A donor in a square quantum well in a strong magnetic field

A unit charge sits at the origin, and the electron is kept to −2 < z < 2 by hard walls, with no image forces. In effective atomic units the nonrelativistic electron has H = ½(p + A)² − 500 − 1/r, with A = 500(−y, x, 0), so B = 1000, and the lowest Landau level is at 0. In the 3D continuum, enclose E, the second level with L_z = −1.

Bounds, including those on constants and percentages, are rounded outwards (lower ones down, upper ones up), as are the least and greatest depths. Gaps and percentages come from the printed numbers.

Binding is measured from the empty well's second level, (1/8)π² ≈ 1.233701.

The Landau level n costs 1000n. Let Vₙ(z) be the attraction's element between levels 0 and n. A unit charge at the origin has V₀ = √500·[(1 − 2ζ²)g + 2ζ]/2, with ζ = √500·|z| and g = √π exp(ζ²) erfc ζ. That peaks at ½√(500π) ≤ 19.9, where (Vₙ/V₀)² = 1/8, 3/64 and 25/1024 for n = 1, 2, 3, and falls as 1/|z| − 0.002/|z|³. On n ≥ 1, a computed matrix norm gives 1/r ≤ 0.73n√B, so the attraction and E use at most 0.73/√1000 + 1.2338/1000 ≤ 0.025 of those levels' cost. Completing the square on them puts E between the second levels of the 1D wells V₀ and
  W = V₀ + Y/0.975,  Y = Σ Vₙχₙ over all n ≥ 1.
Freezing z gives χₙ = Vₙ/(1000n), and Schur's test allows the smoothed χₙ = (1000n + ½p_z²)⁻¹Vₙ, taken on the whole line. The table's Y is summed from unrounded Vₙ.
z | axial attraction | V₀ | V₁ | V₂ | frozen Y | smoothed Y
0 | ∞ | 19.8 | 7.01 | 4.3 | 0.066 | 0.048
0.015 | 66.7 | 18.4 | 5.74 | 3.1 | 0.040 | 0.034
0.03 | 33.3 | 16.1 | 4.01 | 1.8 | 0.018 | 0.018
0.06 | 16.7 | 12.0 | 1.87 | 0.58 | 0.0037 | 0.0045
0.12 | 8.33 | 7.43 | 0.509 | 0.078 | 2.6e-4 | 3.4e-4
0.3 | 3.33 | 3.26 | 0.0477 | 0.0017 | 2.3e-6 | 2.4e-6
1.2 | 0.833 | 0.832 | 8.13e-4 | 2.1e-6 | 6.6e-10 | 6.6e-10

The nodes of u″ = −q²u, q² = 2(depth + ε), count the levels below ε. Take ε = −0.36 with the frozen W's greatest depth in each step, and ε = 0.09 with V₀'s least. Start from u(0) = 0, by symmetry, and carry q and u′/u unrounded.
z | greatest | q | final u′/u | least | q | final u′/u
0 to 0.12 | 19.9 | 6.25 | 6.71 | 7.41 | 3.87 | 7.72
0.12 to 0.21 | 7.44 | 3.76 | 3.31 | 4.55 | 3.05 | 4.01
0.21 to 0.29 | 4.57 | 2.90 | 2.06 | 3.36 | 2.63 | 2.60
0.29 to 0.38 | 3.38 | 2.46 | 1.27 | 2.59 | 2.32 | 1.71
0.38 to 0.47 | 2.61 | 2.12 | 0.772 | 2.1 | 2.09 | 1.13
0.47 to 0.59 | 2.12 | 1.88 | 0.313 | 1.68 | 1.88 | 0.615
0.59 to 0.71 | 1.69 | 1.63 | −0.0100 | 1.39 | 1.72 | 0.237
0.71 to 0.9 | 1.41 | 1.45 | −0.420 | 1.1 | 1.54 | −0.219
0.9 to 1 | 1.11 | 1.22 | −0.596 | 0.995 | 1.47 | −0.447
1 to 1.3 | 0.999 | 1.13 | −1.22 | 0.767 | 1.31 | −1.15
1.3 to 2 | 0.77 | 0.906 | −244 | 0.499 | 1.09 | 242 (after a node)
With 0 and 1 nodes in z > 0, −0.36 ≤ E ≤ 0.09.

With fine steps, and χ₁ to χ_N smoothed and used in the trial f(z)(|0⟩ + Σχₙ|n⟩):
N | lower | upper | gap/binding | seconds
0 | −0.09483 | −0.09469 | 0.011% | 0.2
1 | −0.09483 | −0.09470 | 0.0098% | 0.3
3 | −0.09483 | −0.09470 | 0.0098% | 0.3
Relative gaps use the electron's binding energy at the best upper bound, 1.328401. The adiabatic approximation, which keeps V₀ alone, has its level between −0.09482 and −0.09469. So the fine steps account for a gap of at most 0.0098%, and that approximation misses at most 0.011% of the binding.

The adiabatic state has ⟨V₀⟩ ≈ 1.48 and √⟨z²⟩ ≈ 0.943 (uncertified), and rms distance from the axis √(4/1000) ≈ 0.0632.

Varying the lower wall's z at fixed width:
lower wall's z | lower | upper
0 | 0.434107 | 0.434173
−0.5 | −0.183396 | −0.183324
−1 | −0.192394 | −0.192307
−1.5 | −0.14047 | −0.14036
−2 | −0.09483 | −0.09470